Sharing out the kinetic energy in H₆⁵⁺ as a piece of the body-centred cubic lattice

Nuclei 1–6, each of charge 1, are fixed at (0,1,1), (1,0,0), (1,0,2), (2,1,1), (3,2,0) and (3,2,2), in units of 2.5/√3. An electron in ℝ³, at distances r₁, …, r₆ from them, has H = −½Δ − 1/r₁ − … − 1/r₆ in atomic units. How well do fragments of fewer than 6 nuclei bound its ground energy E from below?

Bounds are rounded outwards (lower ones down, upper ones up). Gaps, and the percentages of them closed, come from the printed bounds.

The point group Cs makes the sites within {2,3} and {5,6} equivalent. The distances are
site | to 1 | to 2 | to 3 | to 4 | to 5 | to 6
1 | 0 | 2.5 | 2.5 | 2.89 | 4.79 | 4.79
2 | 2.5 | 0 | 2.89 | 2.5 | 4.08 | 5
4 | 2.89 | 2.5 | 2.5 | 0 | 2.5 | 2.5
5 | 4.79 | 4.08 | 5 | 2.5 | 0 | 2.89

If H is an average of Hamiltonians with charges on fewer sites, E is at least the average of their ground energies, since H's ground state is a trial state for each of these fragments. If each fragment's weight is shared among its images under Cs, it's enough to match the total charges 1 on {1}, 2 on {2,3}, 1 on {4} and 2 on {5,6}. Single atoms do best with charge 6 each and the weights 1/6, 1/3, 1/6 and 1/3, which gives E ≥ −18. For more sites, a search with linear programs picks weights, and charges in steps of 0.5. Beyond pairs it skips some sets of sites, favouring the most spread out. Pairs are certified in spheroidal coordinates, larger fragments by Birman–Schwinger.

With nearest-neighbour pairs:
−½Δ − 2/r₁ − 4/r₂ (sites 2.5 apart) ≥ −8.801, weight 1/2
−½Δ − 2/r₄ − 4/r₅ (sites 2.5 apart) ≥ −8.801, weight 1/2
The charges add up: (1/2)(2) = 1 on {1}; (1/2)(4) = 2 on {2,3}; (1/2)(2) = 1 on {4}; (1/2)(4) = 2 on {5,6}. So E ≥ −(1/2)(8.801) − (1/2)(8.801) ≥ −8.801.

With all pairs:
−½Δ − 3/r₁ − 3/r₄ (sites 2.89 apart) ≥ −5.554, weight 1/3
−½Δ − 3/r₂ − 3/r₆ (sites 5 apart) ≥ −5.101, weight 2/3
The charges add up: (1/3)(3) = 1 on {1}; (2/3)(3) = 2 on {2,3}; (1/3)(3) = 1 on {4}; (2/3)(3) = 2 on {5,6}. So E ≥ −(1/3)(5.554) − (2/3)(5.101) ≥ −5.252.

With triples:
−½Δ − 2/r₁ − 2/r₄ − 2/r₅ (sites 2.89, 4.79, 2.5 apart) ≥ −3.546, weight 1/2
−½Δ − 2/r₂ − 2/r₃ − 2/r₅ (sites 2.89, 4.08, 5 apart) ≥ −3.249, weight 1/2
The charges add up: (1/2)(2) = 1 on {1}; (1/2)(4) = 2 on {2,3}; (1/2)(2) = 1 on {4}; (1/2)(2) + (1/2)(2) = 2 on {5,6}. So E ≥ −(1/2)(3.546) − (1/2)(3.249) ≥ −3.398.

With quadruples:
−½Δ − 1.5/r₁ − 1.5/r₂ − 1.5/r₄ − 1.5/r₆ (sites 2.5, 2.89, 4.79, 2.5, 5, 2.5 apart) ≥ −2.942, weight 2/3
−½Δ − 1.5/r₂ − 1.5/r₃ − 1.5/r₅ − 1.5/r₆ (sites 2.89, 4.08, 5, 5, 4.08, 2.89 apart) ≥ −2.447, weight 1/3
The charges add up: (2/3)(1.5) = 1 on {1}; (2/3)(1.5) + (1/3)(3) = 2 on {2,3}; (2/3)(1.5) = 1 on {4}; (2/3)(1.5) + (1/3)(3) = 2 on {5,6}. So E ≥ −(2/3)(2.942) − (1/3)(2.447) ≥ −2.777.

All 6 nuclei together, with 10 Sturmian shells each, give −2.509 ≤ E ≤ −2.497 in 1.4 s. Gaps are measured from −2.497.
fragments | site sets tried | lower | gap/(−E) | previous gap closed | added time
atoms | 4 | −18 | 621% | – | –
nearest-neighbour pairs | 3 | −8.801 | 252% | 59% | 0.2 s
all pairs | 9 | −5.252 | 110% | 56% | 0.2 s
triples | 11 | −3.398 | 36% | 67% | 9.0 s
quadruples | 6 | −2.777 | 11% | 69% | 12 s

By weight, the chosen pairs are 4.30 apart, against 3.43 over all 15 pairs. Searching again without one pair and its equivalents takes −5.252 to −5.343 for {2,6} and −5.322 for {1,4}. The pair bound lets each fragment choose its own state, with these uncertified moments:
state | ⟨−½Δ⟩ | ⟨1/r⟩ at 1 | ⟨1/r⟩ at 2,3 | ⟨1/r⟩ at 4 | ⟨1/r⟩ at 5,6
{1,4}, charges 3, 3 | 4.42 | 1.66 | – | 1.66 | –
{2,6}, charges 3, 3 | 4.50 | – | 1.60 | – | 1.60
all 6 | 0.54 | 0.456 | 0.500 | 0.894 | 0.346
On average they pay 4.47 of kinetic energy for 9.72 of attraction, where the real state pays 0.54 for 3.0.

The nuclei repel by at least 4.746, so the −3.398 from triples, unlike the atoms' bound, puts this geometry above −0.5, the energy of hydrogen and 5 distant bare nuclei.